Raising a lower bound a few operators at a time: 6 electrons in 5 orbitals of crotonaldehyde with the three bonds at C2 each 24° out of plane

Crotonaldehyde (C₄H₆O, SMILES C/C=C/C=O, with its heavy atoms numbered from the left), with the three bonds at C2 each 24° out of plane. Bond lengths in Å: C2–C3 1.33; C2–H9 1.08. We keep 6 electrons in 5 atom-centred combinations of RHF/6-31G orbitals, and freeze the other 32. They are 1 = sp(O), 2 = sp(C2→H9), 3 = s(H9), 4 = p(C2), 5 = p(C3).

Let a_p and b_p remove an up and a down electron from orbital p, and E_pq = a_p†a_q + b_p†b_q. Then H = Σ h_pq E_pq + ½ Σ (pq|rs) (E_pq E_rs − δ_qr E_ps) is defined by these rounded integrals, with h_pq = h_qp and (pq|rs) = (qp|rs) = (rs|pq). Any others are set to zero. That can drop small repulsion integrals. With that and the rounding, this H is only a model of the active space. Energies are in millihartree.
h11 = −2324, h22 = −2103, h33 = −1751, h44 = −1908, h55 = −1682, h12 = −1, h13 = −1, h15 = −1, h23 = −415, h24 = −24, h25 = 31, h34 = 88, h35 = −3, h45 = −126
(11|11) = 881, (11|22) = 136, (11|33) = 133, (11|44) = 139, (11|55) = 202, (22|22) = 804, (22|33) = 488, (22|44) = 592, (22|55) = 317, (33|33) = 817, (33|44) = 356, (33|55) = 251, (44|44) = 616, (44|55) = 322, (55|55) = 600
(23|23) = 13, (24|24) = 59, (25|25) = 2, (34|34) = 8, (45|45) = 6
(11|24) = −2, (22|12) = −2, (22|25) = 7, (22|34) = −3, (22|45) = −23, (33|13) = −3, (33|23) = 20, (33|24) = −16, (33|25) = 6, (33|34) = −37, (33|35) = −3, (33|45) = −4, (44|23) = −14, (44|24) = 8, (44|34) = 14, (44|45) = −20, (55|23) = −3, (55|24) = −18, (55|34) = 2, (55|45) = −14
(23|34) = −4, (24|25) = −5, (24|45) = −2

E₀ is the lowest energy of this finite-basis H for N↑ = 3 up and N↓ = 3 down electrons. Write u_p = a_p†a_p and d_p = b_p†b_p for the occupations. ⟨H⟩ is linear in the moments, the expectation values of normal-ordered products, which make up the reduced density matrices (RDMs). As H is real, we can take the state to be real, so that a product and its adjoint have the same moment. We also average every state over exchanging up and down, so that ⟨d1⟩ = ⟨u1⟩ and so on. Minimizing ⟨H⟩ over all values of the moments that meet a chosen set of necessary conditions is a semidefinite program, and gives a lower bound (the variational 2-RDM method, or bootstrap).

The N-representability conditions that we impose are:
- Sum rules: ⟨(N↑ − 3)X⟩ = ⟨(N↓ − 3)X⟩ = 0, where X is 1, a_p†a_q or b_p†b_q.
- Box bounds: a product of occupations has a moment between 0 and 1, and any other moment is within ±0.5.
- ⟨A†A⟩ ≥ 0 for each single operator A that is a product of one or two creators or annihilators.
- The square O†O has ⟨O†O⟩ ≥ 0 for every real combination O of the operators in a chosen basis, so that their moment matrix ⟨A†B⟩ is positive semidefinite. It has a block for each way of changing N↑ and N↓, up to exchanging them: a†a (with b†b and 1), a†b, aa, ba, a†a†, a†b†, a and a†. Complete blocks give the P (pair), Q (hole pair) and G (particle–hole) conditions.

This H is small enough to diagonalize, so we do that first. To make a trial state, we take the main kets of the exact lowest state, and optimize and round their amplitudes. This trial state, which we don't normalize, gives an upper bound. In its kets, pq creates the singlet pair a_p†b_q† + a_q†b_p†, and pp creates a_p†b_p†.
ψ = 100|11 23 45⟩ + 92|11 22 45⟩ + 71|11 33 45⟩ + 67|11 23 44⟩ + 65|11 22 55⟩ + 61|11 23 55⟩ + 58|11 22 44⟩ + 53|11 33 44⟩ + 38|11 33 55⟩ − 14|11 22 35⟩ + 11|11 25 33⟩ + 7|11 34 55⟩ − 5|11 22 34⟩ + 5|11 24 35⟩ + 4|11 24 33⟩ − 4|11 44 55⟩ + 3|11 24 55⟩ + 3|11 25 44⟩
Its energy is U ≈ −8616.504, and its correlation energy, counted from the determinant of its most occupied natural orbitals, is 49. The orbitals hold 2.00, 1.11, 0.89, 1.02 and 0.98 electrons. By the gap we mean U minus the lower bound, and by a gain or loss a rise or fall of the lower bound. We also solve with complete blocks beforehand, and use that bound and E₀ to judge our progress and decide when to stop.

We start from 27 operators, and add 25 by a quick search that, after each solve, takes the candidate with the highest estimated gain per operator. That gives this basis:
Block a†a: 1, u1, u2, a2†a3, a2†a4, a2†a5, a3†a2, u3, a3†a4, u4, a4†a5, a5†a4, d1, d2, b2†b3, b2†b4, b2†b5, b3†b2, d3, b4†b2, b4†b3, d4, b4†b5, b5†b2
Block a†b: a2†b2, a2†b3, a3†b2, a3†b3, a4†b4
Block aa: a3a2
Block ba: b2a2, b3a2, b2a3, b3a3, b4a3, b5a3
Block a†a†: a2†a3†
Block a†b†: a2†b1†, a2†b2†, a2†b3†, a3†b2†, a3†b3†, a3†b4†, a4†b4†
Block a: all but a1
Block a†: all but a4†
The bound is then −8631.84.

At each step we look for single operators or small groups that would rule out the current minimizer, and shortlist them, mainly by cheap estimates that use ψ. We try each candidate by solving again, and keep the one that raises the bound most per operator. Those that we show or work through are picked afterwards: the winner, and a sample that favours large gains and violations. Choices are made before rounding, and ties or very near ties are broken arbitrarily. Gains, losses and computed bounds follow from the rounded gaps, so a very small gain or loss shows as zero. Moments, matrix entries, weights and other diagnostics are each rounded from unrounded values, so they can disagree in the last digits, or show as zero when small. Numbers are computed in floating point unless they are called proved. Proved bounds are rounded outwards, and the windows between them come from the printed numbers, as do percentages. By the minimizer we mean the optimal moments, taken near their analytic centre if they aren't unique.

The dual solution is a certificate: it writes ⟨H⟩ as the bound plus nonnegative terms, such as weighted squares. A term's slack is its value in ψ, so the slacks add up to the gap and show where the bound, or ψ, falls short. In a tight certificate, an operator's square can therefore have a large weight only if the operator nearly annihilates ψ. A certificate's split into squares isn't unique, so squares that we quote in different places can come from different splits. In tables, O combines the new operators, and perhaps some already in the basis, so that its square has a negative average at the minimizer.

Step 1. The gap is 15.34. We try 29 candidates, and show 6.
Slack in each block or other part of the certificate, leaving out any that rounds to zero: box bounds 6.0, a†a 6.5, a†b 1.8, ba 0.3, a†b† 0.7.
Terms with most slack, taking at most one from each block: 12(0.5 − ⟨d3a1†a3⟩) has 6.0; the square of b4†b3 − 0.99 b4†b2 + 0.51 u4 − 0.58 + … with weight 101 has 2.6; the square of a2†b2 − 0.55 a2†b3 + 0.45 a3†b2 + 0.18 a3†b3 + … with weight 389 has 1.8.
The off-diagonal moments that lower the minimizer's energy most, relative to ψ, are ⟨d3a1†a3⟩ = 0.5 (0.00 in ψ; coefficient −12 in ⟨H⟩, counting every term with this moment), ⟨a2†b4†b2a4⟩ = −0.039 (−0.010 in ψ; coefficient 118 in ⟨H⟩) and ⟨a2†b2†b4a4⟩ = −0.029 (−0.003 in ψ; coefficient 118 in ⟨H⟩).
add | O | ⟨O†O⟩ | in ψ | gain
a1†a3 | a1†a3 − 0.6 d3 | −0.44 | 0.16 | 6.00
b1†b3 | b1†b3 − 0.6 u3 | −0.44 | 0.16 | 5.99
b3†b1 | u3 − 0.7 b3†b1 − 0.6 a3†a2 | −0.36 | 0.33 | 5.47
b3a1 | b3a3 − 0.7 b3a1 | −0.33 | 0.37 | 2.83
b3a1, b1a3 | b3a3 − 0.6 b3a1 − 0.6 b1a3 | −0.72 | 0.48 | 2.83
b4a4 | b3a2 − 0.6 b2a2 − 0.6 b3a3 − 0.3 b4a4 | −0.011 | 0.017 | 0.98
We keep a1†a3, which moves an electron from s(H9) to sp(O). Since a1†a3 puts an electron into the nearly full sp(O), it nearly annihilates ψ, and its square averages to about 0 there. The new certificate has a1†a3 in the square of a1†a3 + 0.05 u1 − 0.011 d3 − 0.04 + …, with weight 530, and its cross terms with a1†a3 supply all of the coefficient −12 of ⟨d3a1†a3⟩ in ⟨H⟩.

If a square averages to −v at the minimizer, forcing it up to zero should raise the bound by about kv²/2, where k is its stiffness. A new operator often gains more than that, since it allows other squares too. One extra solve gives the stiffness of every square: 1/k = gᵀ(∇²Φ)⁻¹g, where g is the gradient of that average with respect to the independent moments, and Φ = −μ Σ log det is the interior-point solver's barrier, summed over the blocks and scalar inequalities, at the central path's point with μ = gap/200. These estimates can be a poor guide, so we leave them out at steps where box bounds account for much of the gap.

Step 2. The gap is 9.34. We try 29 candidates, and show 6.
Terms with most slack: the square of b4†b3 − 0.99 b4†b2 + 0.51 u4 − 0.5 + … with weight 100 has 2.6; the square of a2†b2 − 0.55 a2†b3 + 0.45 a3†b2 + 0.18 a3†b3 + … with weight 387 has 1.8; the square of a2†b2† + 0.78 a2†b3† + 0.61 a3†b3† + 0.46 a3†b2† + … with weight 129 has 0.7.
Off the diagonal, the energy is lowered most by ⟨a2†b4†b2a4⟩ = −0.039 (−0.010 in ψ; coefficient 118 in ⟨H⟩), ⟨a2†b2†b4a4⟩ = −0.029 (−0.003 in ψ; coefficient 118 in ⟨H⟩), ⟨a3†a4⟩ = −0.035 (−0.031 in ψ; coefficient 352 in ⟨H⟩) and ⟨a4†b5†b4a5⟩ = 0.25 (0.34 in ψ; coefficient 12 in ⟨H⟩).
The minimizer has ⟨a2†b4†b2a5⟩ = −0.04 (0.00 in ψ; coefficient −20 in ⟨H⟩) and ⟨a2†b4†b3a5⟩ = 0.012 (−0.005 in ψ; coefficient 0 in ⟨H⟩). For A = a2†b3, B = a5†b4, C = a2†b2 and D = a4†b4,
⟨A†A⟩ = ⟨u3⟩ − ⟨u2d3⟩ = 0.15
⟨A†B⟩ = −⟨a2†b4†b3a5⟩ = −0.012, ⟨B†B⟩ = ⟨u4⟩ − ⟨u4d5⟩ = 0.16
⟨A†C⟩ = ⟨a2†a3⟩ − ⟨d2a2†a3⟩ = 0.207, ⟨B†C⟩ = −⟨a2†b4†b2a5⟩ = 0.038, ⟨C†C⟩ = ⟨u2⟩ − ⟨u2d2⟩ = 0.30
⟨A†D⟩ = −⟨a2†b4†b3a4⟩ = −0.021, ⟨B†D⟩ = −⟨d4a4†a5⟩ = −0.225, ⟨C†D⟩ = −⟨a2†b4†b2a4⟩ = 0.039, ⟨D†D⟩ = ⟨u4⟩ − ⟨u4d4⟩ = 0.35
So O = A + B − 0.8C + 0.7D has ⟨O†O⟩ = −0.13, against 0.007 in ψ.
Adding a5†b4 would give the enlarged matrix the lowest eigenvalue −0.045, whose eigenvector's square has stiffness 9.3, which suggests a gain of 0.01. It gains 0.12.
Other candidates:
add | lowest eigenvector of the enlarged matrix | eigenvalue −v | eigenvector's square in ψ | k | kv²/2 | gain
a3†a5 | 0.6 a3†a5 + 0.4 a2†a5 + 0.4 b4†b2 − 0.2 b4†b3 + … | −0.039 | 0.016 | 0.74 | <0.01 | 0.16
a4†a2 | 0.7 b4†b2 − 0.5 b4†b3 + 0.3 b5†b2 + 0.2 a4†a2 + … | −0.012 | 0.018 | 6600 | 0.48 | 1.32
a5†b5 | 0.7 a2†b2 − 0.4 a2†b3 − 0.3 a5†b5 − 0.3 a4†b4 + … | −0.022 | 0.0043 | 7.3 | <0.01 | 0.09
b4a4 | 0.5 b2a2 + 0.5 b3a3 − 0.4 b3a2 + 0.3 b4a4 + … | −0.011 | 0.011 | 11000 | 0.67 | 0.98
a1†a3†, a1†a5† | 0.7 a1†a3† + 0.7 a1†a5† + … | −0.0070 | <0.00001 | 4500 | 0.11 | 0.13
We keep a4†a2, which moves an electron from sp(C2→H9) to p(C2).

Step 3. The gap is 8.02. We try 32 candidates, and show 11.
Slack by part: a†a 6.5, a†b 0.9, ba 0.1, a†b† 0.5.
(a) The minimizer has ⟨a2†b4†b3a5⟩ = −0.05 (−0.01 in ψ; coefficient 0 in ⟨H⟩) and ⟨u4d5⟩ = 0.354 (0.346 in ψ). For A = a4†b5, B = a4†b4 and C = a3†b2,
⟨A†A⟩ = ⟨u5⟩ − ⟨u4d5⟩ = 0.133
⟨A†B⟩ = ⟨a4†a5⟩ − ⟨d4a4†a5⟩ = 0.217, ⟨B†B⟩ = ⟨u4⟩ − ⟨u4d4⟩ = 0.353
⟨A†C⟩ = −⟨a2†b4†b3a5⟩ = 0.046, ⟨B†C⟩ = −⟨a2†b4†b3a4⟩ = −0.002, ⟨C†C⟩ = ⟨u2⟩ − ⟨u2d3⟩ = 0.26
So O = A − 0.6B − 0.2C has ⟨O†O⟩ = −0.0088, against 0.013 in ψ.
Adding a4†b5 would give eigenvalue −0.035 and stiffness 1.0, so we expect less than 0.01. It gains 0.19.
(b) The minimizer has ⟨a2†b4†b3a5⟩ = −0.05 (−0.01 in ψ; coefficient 0 in ⟨H⟩) and ⟨a3†b4†b3a4⟩ = −0.010 (0.011 in ψ; coefficient 16 in ⟨H⟩). For A = a4†a3, B = a4†a2, C = b4†b3 and D = b5†b2,
⟨A†A⟩ = ⟨u3⟩ − ⟨u3u4⟩ = 0.222
⟨A†B⟩ = ⟨a2†a3⟩ − ⟨u4a2†a3⟩ = 0.234, ⟨B†B⟩ = ⟨u2⟩ − ⟨u2u4⟩ = 0.270
⟨A†C⟩ = ⟨a3†b4†b3a4⟩ = −0.010, ⟨B†C⟩ = ⟨a2†b4†b3a4⟩ = 0.002, ⟨C†C⟩ = ⟨u3⟩ − ⟨u3u4⟩ = 0.222
⟨A†D⟩ = ⟨a2†b4†b3a5⟩ = −0.046, ⟨B†D⟩ = ⟨a2†b4†b2a5⟩ = 0.012, ⟨C†D⟩ = −⟨a2†a4†a5a3⟩ = −0.215, ⟨D†D⟩ = ⟨u2⟩ − ⟨u2u5⟩ = 0.287
So O = A − 0.9B + 0.6C + 0.6D has ⟨O†O⟩ = −0.034, against 0.050 in ψ.
Adding a4†a3 would give eigenvalue −0.026 and stiffness 840, so we expect 0.28. It gains 0.82.
Gains from other candidates: a3†a5 → 0.04; a5†a3 → 0.07; b3†b4 → 0.36; b5†b3 → 0.09; a3†b4 → 0.41; a4†b5, a5†b4 and a5†b5 → 2.05; a5a2, a4a3 and a5a4 → 0.11; b4a4 → 0.61; a4†b5†, a5†b4† and a5†b5† → 1.85.
We keep a4†a3, which moves an electron from s(H9) to p(C2). The operator a4†a3 − 0.9 a4†a2 takes an electron from the antibonding combination of s(H9) and sp(C2→H9), φ3 − 0.9φ2 (where φ_p is orbital p), which holds only 0.013 up electrons. So its square averages to only 0.016 in ψ, against 0.22 for a4†a3 alone. The new certificate has a4†a3 in the square of u3 − 0.69 a4†a3 + 0.64 a4†a2 − 1.37 + …, with weight 201.

Step 4. The gap is 7.20. We try 30 candidates, and show 9.
The minimizer has ⟨a4†b4†b5a5⟩ = 0.054 (0.15 in ψ; coefficient 12 in ⟨H⟩), ⟨u4⟩ = 0.511, ⟨u5⟩ = 0.49, ⟨u4d4⟩ = 0.16, ⟨u4d5⟩ = 0.353, ⟨a4†a5⟩ = 0.448 and ⟨d4a4†a5⟩ = 0.228. For O = a4†b4 − a4†b5 + 0.8 a5†b4,
⟨O†O⟩ = [⟨u4⟩ − ⟨u4d4⟩] + [⟨u5⟩ − ⟨u4d5⟩] + 0.64[⟨u4⟩ − ⟨u4d5⟩] − 2[⟨a4†a5⟩ − ⟨d4a4†a5⟩] − 1.6⟨d4a4†a5⟩ + 1.6⟨a4†b4†b5a5⟩ = 0.351 + 0.137 + 0.101 − 0.440 − 0.365 + 0.086 = −0.130, against 0.015 in ψ.
Adding a4†b5 and a5†b4 would give eigenvalue −0.052 and stiffness 17, so we expect 0.02. They gain 1.86, and separately they gain 0.36 and 0.02.
Other candidates:
add | eigenvector | −v | in ψ | k | kv²/2 | gain
a5†a2 | 0.5 b5†b2 + 0.5 a5†a2 + 0.4 b4†b2 + 0.4 a4†a2 + … | −0.022 | 0.027 | 360 | 0.09 | 0.17
a4†b5, a5†b4, a5†b5 | 0.6 a4†b5 − 0.6 a5†b4 + 0.4 a5†b5 − 0.4 a4†b4 + … | −0.094 | 0.0017 | 5.2 | 0.02 | 1.90
a5a4 | 0.8 a5a4 + 0.6 a3a2 | −0.0026 | 0.0010 | 4000 | 0.01 | 0.02
b4a4 | 0.6 b3a3 + 0.5 b2a2 − 0.5 b3a2 + 0.2 b4a4 + … | −0.0058 | 0.0062 | 17000 | 0.29 | 0.48
a4†a5† | 0.8 a2†a3† + 0.6 a4†a5† | −0.0027 | 0.0010 | 4000 | 0.01 | 0.02
a4†b5†, a5†b4†, a5†b5† | 0.6 a4†b4† + 0.6 a5†b5† + 0.4 a5†b4† + 0.4 a4†b5† + … | −0.10 | 0.002 | 26 | 0.13 | 1.84
a4†b5†, a5†b5† | 0.6 a4†b5† + 0.5 a4†b4† + 0.5 a5†b5† + 0.3 a2†b2† + … | −0.058 | 0.0075 | 5.0 | 0.01 | 1.78
a5†b5† | 0.9 a2†b2† + 0.2 a2†b3† + 0.2 a3†b2† + 0.2 a5†b5† + … | −0.0052 | 0.0075 | 7.1 | <0.01 | 0.00
We keep a4†b5 and a5†b4. The operator a5†b4 + a4†b4 puts an electron into the bonding combination of p(C3) and p(C2), φ5 + φ4, which already holds 0.95 up electrons. So its square averages to only 0.038 in ψ, against 0.16 for a5†b4 alone. The new certificate has a5†b4 in the square of a4†b4 − 0.77 a4†b5 + 0.75 a5†b4 − 0.22 a3†b2 + …, with weight 27, and its cross terms with a5†b4 supply −40 of the coefficient −80 of ⟨d4a4†a5⟩ in ⟨H⟩.

Step 5. The gap is 5.34. We try 30 candidates, and show 8.
Terms with most slack: the square of u3 − 0.95 a4†a3 + 0.89 a4†a2 − 0.68 + … with weight 109 has 2.4.
Off the diagonal, the energy is lowered most by ⟨a2†b2†b4a4⟩ = −0.023 (−0.003 in ψ; coefficient 118 in ⟨H⟩), ⟨a2†b4†b2a4⟩ = −0.024 (−0.010 in ψ; coefficient 118 in ⟨H⟩), ⟨d3a3†a4⟩ = −0.009 (−0.012 in ψ; coefficient −148 in ⟨H⟩) and ⟨a3†b3†b4a4⟩ = −0.025 (−0.001 in ψ; coefficient 16 in ⟨H⟩).
The minimizer has ⟨a2†a5†a4a3⟩ = 0.250 (0.231 in ψ; coefficient 0 in ⟨H⟩) and ⟨a2†b2†b4a4⟩ = −0.023 (−0.003 in ψ; coefficient 118 in ⟨H⟩). For A = a2†a4, B = a3†a5, C = b4†b2 and D = b4†b3,
⟨A†A⟩ = ⟨u4⟩ − ⟨u2u4⟩ = 0.229
⟨A†B⟩ = −⟨a2†a5†a4a3⟩ = −0.250, ⟨B†B⟩ = ⟨u5⟩ − ⟨u3u5⟩ = 0.271
⟨A†C⟩ = ⟨a2†b2†b4a4⟩ = −0.023, ⟨B†C⟩ = ⟨a2†b3†b5a4⟩ = 0, ⟨C†C⟩ = ⟨u2⟩ − ⟨u2u4⟩ = 0.274
⟨A†D⟩ = ⟨a2†b3†b4a4⟩ = 0.012, ⟨B†D⟩ = ⟨a3†b3†b5a4⟩ = 0, ⟨C†D⟩ = ⟨a2†a3⟩ − ⟨u4a2†a3⟩ = 0.235, ⟨D†D⟩ = ⟨u3⟩ − ⟨u3u4⟩ = 0.219
So O = A + 0.9B + 0.7C − 0.7D has ⟨O†O⟩ = −0.039, against 0.044 in ψ.
Adding a3†a5 would give eigenvalue −0.033 and stiffness 0.42, so we expect less than 0.01. It gains 0.26.
Other candidates:
add | eigenvector | −v | in ψ | k | kv²/2 | gain
b3†b5 | 0.6 b3†b5 + 0.4 b2†b4 − 0.3 a4†a3 + 0.3 b2†b5 + … | −0.032 | 0.0077 | 0.46 | <0.01 | 0.35
a4†b2 | 0.6 a4†b4 − 0.5 a4†b5 − 0.4 a2†b3 − 0.06 a4†b2 + … | −0.00075 | 0.0014 | 190000 | 0.05 | 0.04
a5a2, a4a3 | 0.6 a4a3 + 0.6 a3a2 − 0.5 a5a2 | −0.0046 | 0.0082 | 11000 | 0.12 | 0.26
b4a4 | 0.6 b3a3 + 0.5 b2a2 − 0.4 b3a2 + 0.2 b4a4 + … | −0.0075 | 0.0073 | 16000 | 0.45 | 0.71
b5a4, b4a5 | 0.5 b5a4 − 0.5 b4a5 + 0.5 b3a2 − 0.5 b2a3 + … | −0.033 | 0.0017 | 0.23 | <0.01 | 0.18
a1†a4†, a1†a5† | 0.7 a1†a5† + 0.7 a1†a4† − 0.06 a2†a3† | −0.0016 | <0.00001 | 110000 | 0.14 | 0.16
a5†b5† | 0.6 a2†b2† + 0.5 a5†b5† − 0.4 a4†b4† − 0.4 a3†b3† + … | −0.018 | 0.0046 | 1.4 | <0.01 | 0.00
We keep b4a4, which takes a pair from p(C2). The new certificate has b4a4 in the square of b3a3 − 0.68 b3a2 − 0.57 b2a3 + 0.12 b4a4 + …, with weight 114.

Step 6. The gap is 4.63. We try 30 candidates, and show 8.
add | eigenvector | −v | in ψ | k | kv²/2 | gain
a5†a3 | 0.5 a5†a3 + 0.4 a4†a2 − 0.3 d1 + 0.3 d4 + … | −0.018 | 0.0087 | 0.48 | <0.01 | 0.26
b3†b5 | 0.6 b3†b5 + 0.3 b2†b5 + 0.3 b2†b4 − 0.3 a4†a5 + … | −0.026 | 0.0060 | 0.42 | <0.01 | 0.23
b5†b3 | 0.6 b5†b3 + 0.3 a2†a4 − 0.3 b5†b2 − 0.3 u1 + … | −0.022 | 0.0072 | 0.36 | <0.01 | 0.25
a5†b5 | 0.6 a3†b3 + 0.5 a5†b5 + 0.4 a2†b3 + 0.3 a4†b4 + … | −0.015 | 0.0005 | 0.43 | <0.01 | 0.03
b2a4 | 0.7 b2a3 − 0.7 b3a2 + 0.09 b2a4 − 0.07 b4a3 + … | −0.00069 | 0.00059 | 810000 | 0.19 | 0.22
a1†a4†, a1†a5† | 0.7 a1†a4† + 0.7 a1†a5† − 0.05 a2†a3† | −0.0010 | <0.00001 | 91000 | 0.05 | 0.08
a3†a5†, a4†a5† | 0.7 a4†a5† − 0.7 a2†a3† − 0.1 a3†a5† | −0.0049 | 0.0011 | 3200 | 0.04 | 0.05
a5†b3† | 0.7 a3†b2† + 0.6 a2†b2† + 0.3 a3†b3† + 0.07 a5†b3† + … | −0.00075 | 0.0014 | 300000 | 0.08 | 0.13
We keep a5†a3, which moves an electron from s(H9) to p(C3).

Step 7. The gap is 4.37. We try 30 candidates.
Slack by part: a†a 3.00, a†b 0.41, ba 0.52, a†b† 0.43, a† 0.01.
As a check, we then solve for each operator not yet in block a†a, with these gains: a1†a2 → 0.00; a1†a4 → 0.00; a1†a5 → 0.00; a2†a1 → 0.00; a3†a1 → 0.01; a3†a5 → 0.22; a4†a1 → 0.00; a5†a1 → 0.00; a5†a2 → 0.07; u5 → 0.00; b1†b2 → 0.00; b1†b3 → 0.00; b1†b4 → 0.00; b1†b5 → 0.00; b2†b1 → 0.00; b3†b1 → 0.01; b3†b4 → 0.18; b3†b5 → 0.33; b4†b1 → 0.00; b5†b1 → 0.00; b5†b3 → 0.01; b5†b4 → 0.24; d5 → 0.00.
And for each not yet in block a†b†: a1†b1† → 0.00; a1†b2† → 0.00; a1†b3† → 0.00; a1†b4† → 0.00; a1†b5† → 0.00; a2†b4† → 0.03; a2†b5† → 0.04; a3†b1† → 0.01; a3†b5† → 0.01; a4†b1† → 0.00; a4†b2† → 0.12; a4†b3† → 0.09; a4†b5† → 0.00; a5†b1† → 0.00; a5†b2† → 0.16; a5†b3† → 0.03; a5†b4† → 0.00; a5†b5† → 0.00.
The best of these is also the best of our candidates. We keep b3†b5, which moves an electron from p(C3) to s(H9).

Step 8. The gap is 4.04. We try 30 candidates, and show 10.
add | eigenvector | −v | in ψ | k | kv²/2 | gain
b5†b4 | 0.5 a2†a4 + 0.4 a3†a4 + 0.4 b5†b4 − 0.4 a5†a4 + … | −0.0045 | 0.0033 | 38 | <0.01 | 0.24
a2†b5 | 0.7 a4†b5 − 0.4 a4†b4 + 0.4 a3†b2 + 0.1 a2†b5 + … | −0.0021 | 0.00094 | 31000 | 0.07 | 0.14
a4†b3 | 0.6 a4†b5 + 0.5 a2†b3 − 0.5 a4†b4 + 0.07 a4†b3 + … | −0.0010 | 0.0018 | 150000 | 0.08 | 0.11
a5†b5 | 0.6 a5†b5 + 0.5 a3†b3 − 0.5 a3†b2 + 0.3 a4†b4 + … | −0.013 | 0.0004 | 0.46 | <0.01 | 0.03
b2a4 | 0.8 b2a3 − 0.6 b3a2 − 0.2 b3a3 + 0.08 b2a4 + … | −0.00051 | 0.00043 | 840000 | 0.11 | 0.13
b3a4 | 0.7 b2a3 − 0.7 b3a2 − 0.1 b4a3 + 0.09 b3a4 + … | −0.00057 | 0.00036 | 700000 | 0.11 | 0.10
b4a5 | 0.6 b2a2 + 0.5 b4a4 − 0.3 b3a2 − 0.3 b4a5 + … | −0.0020 | 0.0010 | 19000 | 0.04 | 0.08
b5a5 | 0.7 b3a3 + 0.5 b5a5 − 0.4 b4a4 − 0.3 b2a3 + … | −0.0074 | 0.0018 | 90 | <0.01 | 0.01
a1†a4†, a1†a5† | 0.7 a1†a4† + 0.7 a1†a5† − 0.08 a2†a3† | −0.00085 | 0.000007 | 76000 | 0.03 | 0.07
a4†b3† | 0.7 a2†b2† + 0.4 a2†b3† + 0.4 a3†b2† − 0.04 a4†b3† + … | −0.00044 | 0.0012 | 1700000 | 0.16 | 0.13
We keep b5†b4, which moves an electron from p(C2) to p(C3).

Step 9. The gap is 3.80. We try 30 candidates, and show 7.
Off the diagonal, the energy is lowered most by ⟨a2†b4†b2a4⟩ = −0.023 (−0.010 in ψ; coefficient 118 in ⟨H⟩), ⟨a2†b2†b4a4⟩ = −0.014 (−0.003 in ψ; coefficient 118 in ⟨H⟩) and ⟨a2†a5⟩ = 0.009 (0.013 in ψ; coefficient 124 in ⟨H⟩).
add | eigenvector | −v | in ψ | k | kv²/2 | gain
b3†b4 | 0.5 b3†b4 + 0.5 b2†b4 − 0.3 a5†a3 − 0.3 b3†b5 + … | −0.0053 | 0.0047 | 450 | 0.01 | 0.15
a5†b5 | 0.6 a5†b5 − 0.5 a3†b2 + 0.4 a3†b3 + 0.3 a4†b4 + … | −0.015 | 0.0005 | 0.64 | <0.01 | 0.10
b3a4 | 0.7 b2a3 − 0.7 b3a2 − 0.1 b4a3 + 0.09 b3a4 + … | −0.00054 | 0.00035 | 730000 | 0.11 | 0.10
b5a5 | 0.6 b3a3 + 0.5 b5a5 − 0.4 b4a4 − 0.3 b2a3 + … | −0.019 | 0.0023 | 120 | 0.02 | 0.02
a4†a5† | 0.8 a2†a3† + 0.6 a4†a5† | −0.0019 | 0.0010 | 25000 | 0.05 | 0.04
a4†b3† | 0.7 a2†b2† + 0.4 a2†b3† + 0.4 a3†b2† − 0.04 a4†b3† + … | −0.00041 | 0.0011 | 2000000 | 0.17 | 0.12
a5†b2† | 0.8 a2†b2† + 0.4 a3†b2† + 0.4 a2†b3† − 0.06 a5†b2† + … | −0.00056 | 0.0012 | 400000 | 0.06 | 0.16
We keep a5†b2†, which puts a pair into sp(C2→H9) and p(C3).

Step 10. The gap is 3.64. We try 30 candidates, and show 11.
Terms with most slack: the square of u3 + 0.61 u2 − 0.61 d3 − 0.76 + … with weight 190 has 0.9; the square of b3a2 − 0.82 b2a2 − 0.23 b3a3 + 0.15 b4a3 + … with weight 273 has 0.42; the square of a2†b2† + 0.64 a3†b2† + 0.44 a2†b3† + 0.4 a3†b3† + … with weight 215 has 0.31.
(a) The minimizer has ⟨a2†a3†a5a4⟩ = −0.0039 (−0.0013 in ψ; coefficient 0 in ⟨H⟩). For A = a2†a3† and B = a4†a5†,
⟨A†A⟩ = 1 − ⟨u2⟩ − ⟨u3⟩ + ⟨u2u3⟩ = 0.0014
⟨A†B⟩ = ⟨a2†a3†a5a4⟩ = −0.0039, ⟨B†B⟩ = 1 − ⟨u4⟩ − ⟨u5⟩ + ⟨u4u5⟩ = 0.0036
So O = A + 0.8B has ⟨O†O⟩ = −0.0025, against 0.0016 in ψ.
Adding a4†a5† would give eigenvalue −0.0016 and stiffness 23000, so we expect 0.03. It gains 0.02.
(b) The minimizer has ⟨a2†b3†b2a3⟩ = 0.29255 (0.289 in ψ; coefficient 26 in ⟨H⟩), ⟨u2d3⟩ = 0.29536, ⟨u2d4⟩ = 0.267, ⟨u3d4⟩ = 0.241, ⟨d2a3†a4⟩ = −0.0178, ⟨d3a2†a4⟩ = 0.0157, ⟨a2†b3†b2a4⟩ = 0.0135, ⟨a2†b3†b4a3⟩ = −0.0109 and ⟨a2†b4†b3a4⟩ = 0.001. For O = b3a2 − b2a3 + 0.1 b4a3 − 0.1 b2a4,
⟨O†O⟩ = 2⟨u2d3⟩ + 0.01⟨u3d4⟩ + 0.01⟨u2d4⟩ − 2⟨a2†b3†b2a3⟩ + 0.2⟨a2†b3†b4a3⟩ − 0.2⟨a2†b3†b2a4⟩ − 0.2⟨d3a2†a4⟩ + 0.2⟨d2a3†a4⟩ − 0.02⟨a2†b4†b3a4⟩ = 0.59580 (diagonal) − 0.59670 (cross terms) = −0.00090, against 0.0013 in ψ.
Adding b2a4 would give eigenvalue −0.00057 and stiffness 920000, so we expect 0.15. It gains 0.15.
Gains from other candidates: b1†b5 → 0.00; b3†b4 → 0.13; b5†b3 → 0.04; a4†b2 → 0.06; a5†b5 → 0.08; a5a4 → 0.02; b3a4 → 0.11; b4a5 → 0.14; b5a5 → 0.02.
We keep b2a4, which takes a pair from sp(C2→H9) and p(C2). The new certificate has b2a4 in the square of b2a3 − 0.39 b2a2 − 0.38 b3a3 + 0.09 b2a4 + …, with weight 361.

Steps 11 to 15, showing only what we keep:
step | gap | add | O | ⟨O†O⟩ | in ψ | gain
11 | 3.49 | b5a4 | b4a4 + 0.9 b2a2 − 0.8 b2a3 − 0.6 b5a4 − 0.1 b2a4 | −0.0074 | 0.0040 | 0.13
12 | 3.36 | a4†b5† | a3†b2† + a3†b3† − 0.7 a4†b4† − 0.5 a4†b5† | −0.0055 | 0.0047 | 0.20
13 | 3.16 | a5†a2 | a5†a3 − 0.9 a5†a2 + 0.8 b3†b5 + 0.7 b2†b4 | −0.023 | 0.044 | 0.36
14 | 2.797 | a5†b2 | a2†b3 + 0.8 a4†b5 + 0.7 a3†b3 − 0.45 a4†b4 − 0.1 a5†b2 | −0.0028 | 0.0029 | 0.110
15 | 2.687 | b3a4 | b2a2 + b4a4 − 0.9 b2a3 − 0.64 b5a4 − 0.44 b2a4 + 0.3 b3a4 | −0.00086 | 0.0032 | 0.072

With 16 operators added, the bound is −8619.119 and the gap is 2.615. We stop here to keep the program small.

To judge what completing one block would gain, we can add up kv²/2 over the negative eigenvectors that it would have at the last minimizer:
block | lowest eigenvalue | Σ kv²/2 | gain
a†a | −0.0085 | <0.001 | 0.189
a†b | −0.012 | <0.001 | 0.333
aa | −0.0011 | <0.001 | 0.045
ba | −0.0074 | <0.001 | 0.135
a†a† | −0.0016 | <0.001 | 0.115
a†b† | −0.0086 | <0.001 | 0.325
Completing every block, which gives all of P, Q and G, would leave a gap of 1.466. Adding the T1 and T2 conditions as well, ⟨O†O + OO†⟩ ≥ 0 for every cubic O, would leave 0.189.

To see which of the first 14 choices still matter, we take each out of the final basis in turn:
operators | gain when added | loss if removed now
a1†a3 | 6.00 | 5.99
a4†a2 | 1.32 | 0.55
a4†a3 | 0.82 | 0.214
a4†b5, a5†b4 | 1.86 | 2.30
b4a4 | 0.71 | 1.06
a5†a3 | 0.26 | 0.43
b3†b5 | 0.33 | 0.73
b5†b4 | 0.24 | 0.073
a5†b2† | 0.16 | 0.41
b2a4 | 0.15 | 0.166
b5a4 | 0.13 | 0.71
a4†b5† | 0.20 | 0.45
a5†a2 | 0.36 | 0.309
a5†b2 | 0.110 | 0.101

The sum-of-squares certificate for the conditions that we chose, rounded to rational numbers and verified in exact arithmetic, proves E₀ ≥ −8619.119. These are some of its main squares:
weight | operator | slack
1082 | u3 + 0.55 u1 + 0.54 u2 − 1.92 + … | 0.30
685 | d3 + 0.56 d2 + 0.26 d1 − 1.1 + … | 0.48
474 | u2 + 0.64 u4 − 0.51 a2†a3 − 1.25 + … | 0.30
264 | b2a3 − 0.49 b3a2 − 0.34 b3a3 − 0.28 b2a2 + … | 0.21
162 | a2†b2† + 0.47 a4†b4† + 0.45 a3†b2† + 0.43 a2†b3† + … | 0.17
141 | d2 + 0.56 b3†b2 + 0.47 d4 − 1.21 + … | 0.08
The operator u2 − 1.1 a2†a3 takes an electron from the antibonding combination of sp(C2→H9) and s(H9), φ2 − 1.1φ3, which holds only 0.014 up electrons. So its square averages to only 0.025 in ψ, against 0.56 for u2 alone.

With the trial state, we have proved −8619.119 ≤ E₀ ≤ −8616.504, a window of 2.615, or 5.3% of ψ's correlation energy. Our earlier diagonalization gave E₀ ≈ −8616.693, so the lower bound is off by 2.426 and the upper by 0.189.